The order of 2 forms of CHS⁻, by two-sided energy bounds

A. HCS⁻ lies in the yz plane, with z pointing from C to S and H on the +y side. It has C–H = 1.15 Å, C–S = 1.69 Å and ∠HCS = 105°. Its state is the lowest ¹A′ in Cs, from 6a′² 7a′² 8a′² 9a′² 2a″² 10a′².
B. HCS⁻ lies in the yz plane, with z pointing from C to S and H on the +y side. It has C–H = 1.11 Å, C–S = 1.68 Å and ∠HCS = 128°. Its state is the lowest ³A″ in Cs, from 6a′² 7a′² 8a′² 2a″² 9a′² 10a′¹ 3a″¹.

At each geometry Ĥ is the Coulomb Hamiltonian of 12 electrons (12 more are frozen) in 9 orbitals: the highest occupied orbitals of restricted Hartree–Fock in aug-cc-pVDZ, and the virtual combinations that complete the STO-3G space by largest overlap. Its rounded integrals define a finite-basis problem, not the continuum one. Bound the energy differences, in mEh, from k Lanczos steps on each Hartree–Fock (HF) determinant. Bounds are rounded outwards. Widths are taken from the printed bounds; other table entries, intermediate steps and diagnostics use unrounded values.

As exceptions, Ritz differences, bounds on differences and percentages based on them come from bounds that are already rounded. The percentage after “at least” is rounded down.

Count each spectrum from its own HF energy (−435.911 Eh for A), so that the first Lanczos element is a₁ = 0. Later diagonal elements are a_k, and off-diagonal ones b_k. β is the second level rounded down, proved by an untimed Cholesky factorization of the whole matrix with its lowest state lifted. Percentages are the largest uncertified weights of excitations.
form | HF energy | states | second level | β | largest part of b₁² | b₁ | a₂ | b₂
A | 0 | 1316 | 78% 2a″ → 3a″ | 226 | 9.0% 8a′ 2a″ → 3a″ 11a′ | 320.80 | 1617.90 | 651.39
B | 1.13008 | 1722 | 83% 9a′ → 10a′ | 126 | 7.9% 7a′² → 12a′² | 272.71 | 1669.07 | 570.78

The lowest Ritz value U is an upper bound, and Temple's U − σ²/(β − U) a lower one. Lehmann's, the best from the same moments, is the lowest level after adding the diagonal element that makes β an eigenvalue. Take k = 2. For A, U = 1617.90/2 − √(1617.90²/4 + 320.80²) ≈ −61.29, with the residual σ = 651.39×61.29/√(320.80² + 61.29²) = 122.24, so Temple gives −61.29 − 122.24²/287.29 ≈ −114. Lehmann's extra element is 226 + 651.39²/(1617.90 − 226 + 320.80²/226) = 455.7, which gives −106.3. For B, U = 1669.07/2 − √(1669.07²/4 + 272.71²) ≈ −43.43, with the residual σ = 570.78×43.43/√(272.71² + 43.43²) = 89.77, so Temple gives −43.43 − 89.77²/169.43 ≈ −91.0. Lehmann's extra element is 126 + 570.78²/(1669.07 − 126 + 272.71²/126) = 278.7, which gives −86.3.

To enclose the difference between B and A (uncertified, 23.30), start from that of the HF energies, add a bound on the first one's correlation energy, and subtract the opposite bound on the second's. The correlation energies shown use Lehmann's bound:
k | ms | correlation, A | correlation, B | Ritz difference (no bound) | Temple | Lehmann | width/difference
1 | 6 | [−455.4, 0] | [−590.3, 0] | 1.1 | [−589.2, 456.6] | [−589.2, 456.6] | 45
2 | 11 | [−106.3, −61.2] | [−86.3, −43.4] | 18.9 | [−28.7, 71.1] | [−24.0, 64.1] | 3.8
3 | 16 | [−79.0, −68.1] | [−58.1, −47.5] | 21.73 | [7.0, 37.0] | [11.1, 32.7] | 0.93
4 | 24 | [−74.1, −70.2] | [−52.3, −48.7] | 22.63 | [17.0, 29.5] | [19.0, 26.6] | 0.33
6 | 34 | [−72.44, −71.62] | [−50.42, −49.56] | 23.19 | [20.74, 25.88] | [22.33, 24.02] | 0.073
8 | 46 | [−72.26, −72.07] | [−50.15, −49.87] | 23.33 | [22.12, 24.10] | [23.05, 23.53] | 0.021
10 | 62 | [−72.220, −72.189] | [−50.080, −50.002] | 23.32 | [22.986, 23.458] | [23.239, 23.349] | 0.0047
12 | 74 | [−72.214, −72.207] | [−50.054, −50.032] | 23.31 | [23.242, 23.330] | [23.283, 23.313] | 0.0013

Against the uncertified −72.21 and −50.04, the printed upper bounds at k = 4 are off by 2.01 and 1.34, which cancel to 0.67 in their difference. In the enclosure they add, along with Lehmann's 1.89 and 2.26, to 7.5 before its own rounding. The first row to prove that B lies above A is k = 3. Correlation within this space raises the difference by at least 1960%.

form | largest weights (uncertified) | correlation, k = 12 | above A | kJ/mol | CCSD(T), kJ/mol
A | 94% RHF and 1.1% 2a″² → 3a″² | [−72.214, −72.207] | 0 | 0 | 0
B | 96% ROHF | [−50.054, −50.032] | [23.283, 23.313] | [61.12, 61.21] | 46.7

No other symmetry of the same spin in this space falls below these bounds. The last column, uncertified, correlates the valence electrons in all of aug-cc-pVDZ. It puts B 24% below the middle of its interval, an effect of the small space that the bounds do not cover.